Conserved strings in eight Majorana fermions with five couplings

The γᵢ are Hermitian, with γᵢγⱼ + γⱼγᵢ = 2δᵢⱼ, and act on 16 states, of both fermion parities. A string is a Hermitian product such as iγ₁γ₂, and squares to 1. Find the lowest eigenvalue E₀, and the next, of
  (a) H = 2iγ₆γ₇ − γ₁γ₂γ₃γ₅ − γ₁γ₂γ₆γ₈ + 2γ₁γ₃γ₇γ₈ + 2γ₂γ₄γ₅γ₆
  (b) H = −4iγ₆γ₇ − 2γ₁γ₂γ₃γ₅ + 4γ₁γ₂γ₆γ₈ + γ₁γ₃γ₇γ₈ − 4γ₂γ₄γ₅γ₆
  (c) H = −3iγ₆γ₇ + 2γ₁γ₂γ₃γ₅ − 2γ₁γ₂γ₆γ₈ − γ₁γ₃γ₇γ₈ − γ₂γ₄γ₅γ₆

Lower bounds are rounded down. Percentages come from the rounded numbers as printed.

(a) A sum Σ aP of mutually anticommuting strings squares to Σ a², so it is at least −√(Σ a²). Splitting the terms into such groups,
  2iγ₆γ₇ + 2γ₁γ₃γ₇γ₈ ≥ −√(4 + 4) = −2√2
  −γ₁γ₂γ₃γ₅ + 2γ₂γ₄γ₅γ₆ − γ₁γ₂γ₆γ₈ ≥ −4 (term by term)
and E₀ ≥ −4 − 2√2 ≥ −6.8285.

The independent strings q₁ = γ₁γ₂γ₃γ₅, q₂ = γ₂γ₃γ₆γ₇ and q₃ = γ₁γ₄γ₅γ₈ commute with each other and with every term, so each can be set to ±1. Since γ₁γ₃γ₇γ₈ = q₂·γ₁γ₂γ₆γ₈, γ₂γ₄γ₅γ₆ = −q₃·γ₁γ₂γ₆γ₈, γ₁γ₂γ₃γ₅ = q₁,
  H = −q₁ + 2iγ₆γ₇ + (−1 + 2q₂ − 2q₃)γ₁γ₂γ₆γ₈.
Here iγ₆γ₇ and γ₁γ₂γ₆γ₈ anticommute. In a sector their sum is traceless, and gives a square root with either sign.

Each row is a sector. Its lowest level is the constant, if any, minus the length of each vector of coefficients.
q₁ q₂ q₃ | constant | coefficients of iγ₆γ₇, γ₁γ₂γ₆γ₈ | lowest level
+ + + | −1 | (2, −1) | −1 − √5 ≈ −3.236
+ + − | −1 | (2, 3) | −1 − √13 ≈ −4.606
+ − + | −1 | (2, −5) | −1 − √29 ≈ −6.385
+ − − | −1 | (2, −1) | −1 − √5 ≈ −3.236
− + + | 1 | (2, −1) | 1 − √5 ≈ −1.236
− + − | 1 | (2, 3) | 1 − √13 ≈ −2.606
− − + | 1 | (2, −5) | 1 − √29 ≈ −4.385
− − − | 1 | (2, −1) | 1 − √5 ≈ −1.236

Each choice of the q's and of the roots' signs holds one state. So E₀ = −1 − √29 ≈ −6.3852, with one state. The next level is −1 − √13, and the gap is −√13 + √29 ≈ 1.7796. The first bound was 6.9% too low.

(b) Grouping the terms,
  −4iγ₆γ₇ + 4γ₁γ₂γ₆γ₈ ≥ −√(16 + 16) = −4√2
  −2γ₁γ₂γ₃γ₅ − 4γ₂γ₄γ₅γ₆ + γ₁γ₃γ₇γ₈ ≥ −7 (term by term)
and E₀ ≥ −7 − 4√2 ≥ −12.6569.

As before,
  H = −2q₁ − 4iγ₆γ₇ + (4 + q₂ + 4q₃)γ₁γ₂γ₆γ₈.

q₁ q₂ q₃ | constant | coefficients of iγ₆γ₇, γ₁γ₂γ₆γ₈ | lowest level
+ + + | −2 | (−4, 9) | −2 − √97 ≈ −11.849
+ + − | −2 | (−4, 1) | −2 − √17 ≈ −6.123
+ − + | −2 | (−4, 7) | −2 − √65 ≈ −10.062
+ − − | −2 | (−4, −1) | −2 − √17 ≈ −6.123
− + + | 2 | (−4, 9) | 2 − √97 ≈ −7.849
− + − | 2 | (−4, 1) | 2 − √17 ≈ −2.123
− − + | 2 | (−4, 7) | 2 − √65 ≈ −6.062
− − − | 2 | (−4, −1) | 2 − √17 ≈ −2.123

Each choice of the q's and of the roots' signs holds one state. So E₀ = −2 − √97 ≈ −11.8489, with one state. The next level is −2 − √65, and the gap is −√65 + √97 ≈ 1.7866. The first bound was 6.8% too low.

(c) Grouping the terms,
  −3iγ₆γ₇ − 2γ₁γ₂γ₆γ₈ ≥ −√(9 + 4) = −√13
  2γ₁γ₂γ₃γ₅ − γ₂γ₄γ₅γ₆ − γ₁γ₃γ₇γ₈ ≥ −4 (term by term)
and E₀ ≥ −4 − √13 ≥ −7.6056.

As before,
  H = 2q₁ − 3iγ₆γ₇ + (−2 − q₂ + q₃)γ₁γ₂γ₆γ₈.

q₁ q₂ q₃ | constant | coefficients of iγ₆γ₇, γ₁γ₂γ₆γ₈ | lowest level
+ + + | 2 | (−3, −2) | 2 − √13 ≈ −1.606
+ + − | 2 | (−3, −4) | −3
+ − + | 2 | (−3, 0) | −1
+ − − | 2 | (−3, −2) | 2 − √13 ≈ −1.606
− + + | −2 | (−3, −2) | −2 − √13 ≈ −5.606
− + − | −2 | (−3, −4) | −7
− − + | −2 | (−3, 0) | −5
− − − | −2 | (−3, −2) | −2 − √13 ≈ −5.606

Each choice of the q's and of the roots' signs holds one state. So E₀ = −7, with one state. The next level is −2 − √13, and the gap is 5 − √13 ≈ 1.3944. The first bound was 8.7% too low.